Ground-state bootstrap of a soft mode with two components

On the whole of ℝ², with ħ = 1, H = ½(p_x² + p_y²) + V and
  V = −0.5(x² + y²) − 0.25(x² + y²)² + 0.25x²y² + 0.25(x² + y²)³.
Bound the ground energy E₀ on both sides.

Bounds, including derived ones, are rounded outwards (lower ones down, upper ones up). Widths and growth factors come from the printed numbers, and keep two significant digits.

Expanded, V = 0.25x⁶ + 0.75x⁴y² + 0.75x²y⁴ + 0.25y⁶ − 0.25x⁴ − 0.25x²y² − 0.25y⁴ − 0.5x² − 0.5y². The ground state is invariant under y → −y, x → −x and (x, y) → (y, x). The partial derivatives of V are
  V_x = 1.5x⁵ + 3x³y² + 1.5xy⁴ − x³ − 0.5xy² − x
  V_y = 1.5x⁴y + 3x²y³ + 1.5y⁵ − 0.5x²y − y³ − y
Stationarity, ⟨[H, O]⟩ = 0, gives
  O = xp_x: ⟨p_x²⟩ = 1.5⟨x⁶⟩ + 3⟨x⁴y²⟩ + 1.5⟨x²y⁴⟩ − ⟨x⁴⟩ − 0.5⟨x²y²⟩ − ⟨x²⟩
So E₀ = ⟨ε⟩, with ε = x⁶ + 3x⁴y² + 3x²y⁴ + y⁶ − 0.75x⁴ − 0.75x²y² − 0.75y⁴ − x² − y².

Every state has ⟨O†O⟩ ≥ 0, and the ground state also has ⟨O†[H, O]⟩ ≥ 0, as O cannot lower its energy. For O = ∂_x + W, with a polynomial W, these are ⟨P⟩ ≥ 0 and ⟨N⟩ ≥ 0, where
  P = xV_x + W² − W_x, N = ½V_xx − 2WV_x + 0.5|∇W|², and likewise in the other variables.

From below:
  O = ∂_x + 0.46x + 0.45x³ + 0.56xy²: P₁ = 1.7025x⁶ + 3.504x⁴y² + 1.8136x²y⁴ − 0.586x⁴ + 0.0152x²y² − 2.1384x² − 0.56y² − 0.46
  O = ∂_y + 0.46y + 0.56x²y + 0.45y³: P₂ = 1.8136x⁴y² + 3.504x²y⁴ + 1.7025y⁶ + 0.0152x²y² − 0.586y⁴ − 0.56x² − 2.1384y² − 0.46
  ε − 0.5P₁ − 0.5P₂ = 0.14875x⁶ + 0.3412x⁴y² + 0.3412x²y⁴ + 0.14875y⁶ − 0.457x⁴ − 0.7652x²y² − 0.457y⁴ + 0.3492x² + 0.3492y² + 0.46
This equals 0.44 + Σ vᵀGv, where the positive pivots of G's Gaussian elimination show that it is a sum of squares:
  v = (y², x², 1), G = [0.0084, 0.0042, −0.0108; 0.0042, 0.0084, −0.0108; −0.0108, −0.0108, 0.02], pivots ≈ 0.0084, 0.0063, 0.0015
  v = (xy², x³, x), G = [0.1038, 0.11865, −0.1934; 0.11865, 0.14875, −0.2327; −0.1934, −0.2327, 0.3708], pivots ≈ 0.10, 0.013, 1.5×10⁻⁴
  v = (y³, x²y, y), G = [0.14875, 0.1187, −0.2327; 0.1187, 0.1039, −0.1934; −0.2327, −0.1934, 0.3708], pivots ≈ 0.15, 0.0092, 3.0×10⁻⁴
Hence E₀ ≥ 0.44.

From above:
  O = ∂_x + 3.1x: N₃ = −9.3x⁶ − 18.6x⁴y² − 9.3x²y⁴ + 9.95x⁴ + 7.6x²y² + 0.75y⁴ + 4.7x² − 0.25y² + 4.305
  O = ∂_y + 3.1y: N₄ = −9.3x⁴y² − 18.6x²y⁴ − 9.3y⁶ + 0.75x⁴ + 7.6x²y² + 9.95y⁴ − 0.25x² + 4.7y² + 4.305
  −ε − 0.13N₃ − 0.13N₄ = 0.209x⁶ + 0.627x⁴y² + 0.627x²y⁴ + 0.209y⁶ − 0.641x⁴ − 1.226x²y² − 0.641y⁴ + 0.4215x² + 0.4215y² − 1.1193
This equals −1.26 + Σ vᵀGv:
  v = (y², x², 1), G = [0.045, 0.043, −0.07175; 0.043, 0.045, −0.07175; −0.07175, −0.07175, 0.1407], pivots ≈ 0.045, 0.0039, 0.024
  v = (xy², x³, x), G = [0.231, 0.1985, −0.328; 0.1985, 0.209, −0.343; −0.328, −0.343, 0.565], pivots ≈ 0.23, 0.038, 0.0020
  v = (y³, x²y, y), G = [0.209, 0.198, −0.343; 0.198, 0.23, −0.328; −0.343, −0.328, 0.565], pivots ≈ 0.21, 0.042, 0.0019
Hence E₀ ≤ 1.26.

Give weight 1 to x and y and weight 3 to each momentum. Both conditions, for all O up to a total weight, and stationarity, for products of two such O, form a semidefinite program in the moments. Its least and greatest ⟨H⟩ bound E₀, and its duals are checked exactly. The width between the bounds is relative to the zero-point energy, E₀ − min V ≈ 1.06.

constraints | free moments | lower | upper | width | seconds
⟨V⟩ with position moments only | 5 | −0.5282 | none | — | 0.03
weight 3, without ⟨O†[H, O]⟩ ≥ 0 | 5 | 0.455 | none | — | 0.03
weight 3 (12 operators) | 7 | 0.455 | 1.099 | 0.61 | 0.06
weight 4 (21 operators) | 12 | 0.486 | 0.573 | 0.082 | 0.1
weight 5 (33 operators) | 18 | 0.5300 | 0.5400 | 0.0094 | 0.2
weight 6 (51 operators) | 24 | 0.53377 | 0.53419 | 4.0×10⁻⁴ | 0.2
weight 7 (75 operators) | 33 | 0.53395265 | 0.53395313 | 4.5×10⁻⁷ | 0.4
weight 8 (105 operators) | 42 | 0.53395288 | 0.53395289 | 9.4×10⁻⁹ | 0.8

Trial states give E₀ ≤ 0.572 (Hartree product) and E₀ ≤ 0.53395289 (44 oscillator states a variable). The bootstrap's upper bound passes the first at weight 5.

With constraints left out at weight 6, each bound's distance from the opposite end of the best interval, [0.53395288, 0.53395289], grows by the factor in brackets:

restriction | lower | upper
momenta appear in no product | 0.522 (×65) | 1.080 (×2300)
no product of two momenta | 0.53376 (×1.1) | 0.53437 (×1.8)
⟨O†O⟩ only without momenta | 0.205 (×1800) | 0.664 (×550)
⟨O†[H, O]⟩ ≥ 0 only to weight 5, stationarity kept | 0.5300 (×22) | 0.53438 (×1.8)
⟨O†O⟩ only to weight 5 | 0.53374 (×1.2) | 0.5361 (×9.1)

The same constraints bound other means. The further columns are uncertified.

mean of | certified at weight 6 | a loose optimum at weight 3, without ⟨O†[H, O]⟩ ≥ 0 | Hartree product state
x² | [0.41919, 0.41980] | 0.41 | 0.40
x²y² | [0.14378, 0.14411] | 0.15 | 0.16
x⁴ | [0.44182, 0.44268] | 0.50 | 0.39
p_x² | [0.67420, 0.67482] | 0.62 | 0.69

The covariance of x² and y² is in [−0.03246, −0.03161], so they are anticorrelated. The variance of x is at least 0.419, so the dipole sum rule makes its polarizability at least 4 × 0.419² ≥ 0.702. The harmonic approximation min V + ½Σω, with min V ≈ −0.528 and ω ≈ 0.78, 2.54, gives 1.132, which is provably too high.